TM gap above band 8 of a rectangular photonic crystal of square rods, with plane group pg

Light in the plane of an infinite crystal obeys −∇²E = (2πν)² εE, for the field perpendicular to the plane, where ν is 1 over the vacuum wavelength. The cell is spanned by perpendicular vectors of lengths 1 and 0.8. With centres in fractional coordinates, ε = 16 in squares of side 0.12 (parallel to the axes) centred at (0.2, 0.3) and (0.8, 0.8); ε = 16 in squares of side 0.24 (parallel to the axes) centred at (1/2, 0) and (1/2, 1/2); and ε = 1 elsewhere. Bound max ν₈(k) and min ν₉(k) over the Brillouin zone.

Bounds, including that on |k|, are rounded outwards (lower ones down, upper ones up). So are the percentages that bound gap/midgap, which come from the printed bounds on ν.

Wave vectors are listed in the reciprocal basis, so exp(2πi G·r) is periodic for integers G = (h, j), and |G|² = h² + 1.5625j². The squares fill f = 2×0.12²/0.8 ≈ 0.03600 and 2×0.24²/0.8 ≈ 0.1440 of the cell. So ε has mean 3.700 and Fourier coefficients 15 × Σ f F S, where F is the product of sin x/x at x = π × side × each Cartesian component of G, and S is the mean of exp(−2πi G·r) over the centres. These are the first few, with each entry calculated from unrounded values:

G | G² | F | S | coefficient
(1, 0) | 1 | 0.976, 0.908 | 0.309, −1 | −1.798
(0, 1) | 1.5625 | 0.963, 0.858 | 0, 0 | 0
(1, 1) | 2.5625 | 0.941, 0.779 | −0.905 + 0.294i, 0 | −0.459 + 0.149i
(2, 0) | 4 | 0.908, 0.662 | −0.809, 1 | 1.033
(2, 1) | 5.5625 | 0.875, 0.568 | −0.559 + 0.182i, 0 | −0.264 + 0.086i
(0, 2) | 6.25 | 0.858, 0.505 | −0.809 + 0.588i, 1 | 0.715 + 0.272i
(1, 2) | 7.25 | 0.838, 0.458 | −0.25 + 0.182i, −1 | −1.103 + 0.082i

Write [g] for a function's matrix in the kept plane waves. Ritz's method, with [ε], gives upper bounds. By Cauchy–Schwarz, multiplication by a positive g is at least the operator that is [1/g]⁻¹ on those waves and 0 on the rest. Apply that to g = c − ε, with a constant c > 16. The omitted waves then decouple and see ε = c. So replacing [ε] by c − [1/g]⁻¹ gives lower bounds, so long as each omitted wave has |k + G|² ≥ cν².

Symmetry and time reversal leave 1/4 of the zone, a quadrilateral with corners Γ = (0, 0), X = (1/2, 0), Y = (0, 1/2) and S = (1/2, 1/2). There |k| ≤ 0.8004, so c = (least omitted |G| − 0.8004)²/1.06², rounded down, serves up to ν = 1.06. Where a coarse search puts the edges:

waves | next G² | c | ν₈ at X | ν₉ at Γ | time
15 | 6.25 | 2.57 | ≤ 1.126, no lower bound | ≤ 1.298, no lower bound | 6 ms
47 | 18.0625 | 10.5 | ≤ 0.850, no lower bound | ≤ 0.972, no lower bound | 9 ms
133 | 55.0625 | 39 | [0.797, 0.815] | [0.902, 0.925] | 0.1 s
353 | 140.5625 | 108 | [0.8095, 0.8128] | [0.9171, 0.9212] | 1.4 s

With 353 waves, the symmetry points and corners have:

k | vacuum ν² | ν₈ | ν₉
Γ | 0, 1 (×2), 25/16 (×2), 41/16 (×4) | [0.809, 0.813] | [0.917, 0.922]
X | 1/4 (×2), 29/16 (×4), 9/4 (×2), 61/16 (×4) | [0.809, 0.813] | [0.977, 0.983]
Y | 0.39 (×2), 1.39 (×4), 3.52 (×2), 4.39 (×4) | [0.738, 0.742] | [0.986, 0.990]
S | 0.64 (×4), 2.64 (×4), 3.77 (×4) | [0.746, 0.750] | [0.992, 0.995]

The quadratic form is convex in k. So on a triangle, the top Ritz value in the centre's eight lowest states is greatest at a corner, and bounds ν₈ from above. Five triangles give ν₈ ≤ 0.8318, as the worst cell keeps the better bound that the same test gave on a larger cell, from which it was cut:

corners | its ν there | bound kept from a larger cell
Γ, (0, 1/4), (1/4, 1/4) | 0.8255, 0.7926, 0.7940 | –
Γ, X, (1/4, 1/4) | 0.8194, 0.8195, 0.8016 | –
(0, 1/4), Y, (1/4, 1/4) | 0.7921, 0.7484, 0.7934 | –
(1/4, 1/4), Y, S | 0.7963, 0.7522, 0.7722 | –
(1/4, 1/4), X, S | 0.7914, 0.8388, 0.7685 | 0.8318 on Γ, X, S

For ν₉, take the lower-bound form, replace it by its tangent in k at the centre, and add a large penalty, of rank eight, on its own eight lowest states there. The least eigenvalue is then at most ν₉², and concave in k, so it's least at a corner. Five triangles give ν₉ ≥ 0.8840:

corners | its ν there
Γ, (0, 1/4), (1/4, 1/4) | 0.8957, 0.9299, 0.9352
Γ, X, (1/4, 1/4) | 0.8840, 0.9568, 0.9341
(0, 1/4), Y, (1/4, 1/4) | 0.9306, 0.9640, 0.9344
(1/4, 1/4), Y, S | 0.9354, 0.9511, 0.9507
(1/4, 1/4), X, S | 0.9390, 0.9505, 0.9358

Now bisect the worst cell repeatedly, each half keeping its parent's bound if that is better.

triangles | max ν₈ ≤ | min ν₉ ≥ | gap/midgap ≥ | time
2 + 2 | 0.8536 | 0.8349 | not proved | 0.9 s
5 + 5 | 0.8318 | 0.8840 | 6.0% | 2.5 s
20 + 20 | 0.8147 | 0.9169 | 11.8% | 11 s
80 + 20 | 0.8129 | 0.9169 | 12.0% | 20 s

So 0.8129 < ν < 0.9169 has no TM mode. Conversely ν₈ ≥ 0.8095 at X and ν₉ ≤ 0.9212 at Γ, which encloses both edges and limits the ratio to 13.0%. Before rounding, the cutoff's uncertainty in those two levels makes up 96% of the enclosures' combined width. The Ritz states of ν₈ at Γ and ν₉ at Γ hold 98% and 60% of their electric energy where ε = 16.

With 147 waves and other sizes:

side | max ν₈ | min ν₉
0.09, 0.21 | [0.859, 0.894] | [0.975, 1.015]
0.11, 0.23 | [0.811, 0.838] | [0.918, 0.953]
0.13, 0.25 | [0.772, 0.794] | [0.858, 0.895]
0.15, 0.27 | [0.740, 0.758] | [0.796, 0.831]

Raising ε anywhere lowers every frequency, so 0.838 < ν < 0.858 stays free of TM modes even if each side errs independently by up to 0.01.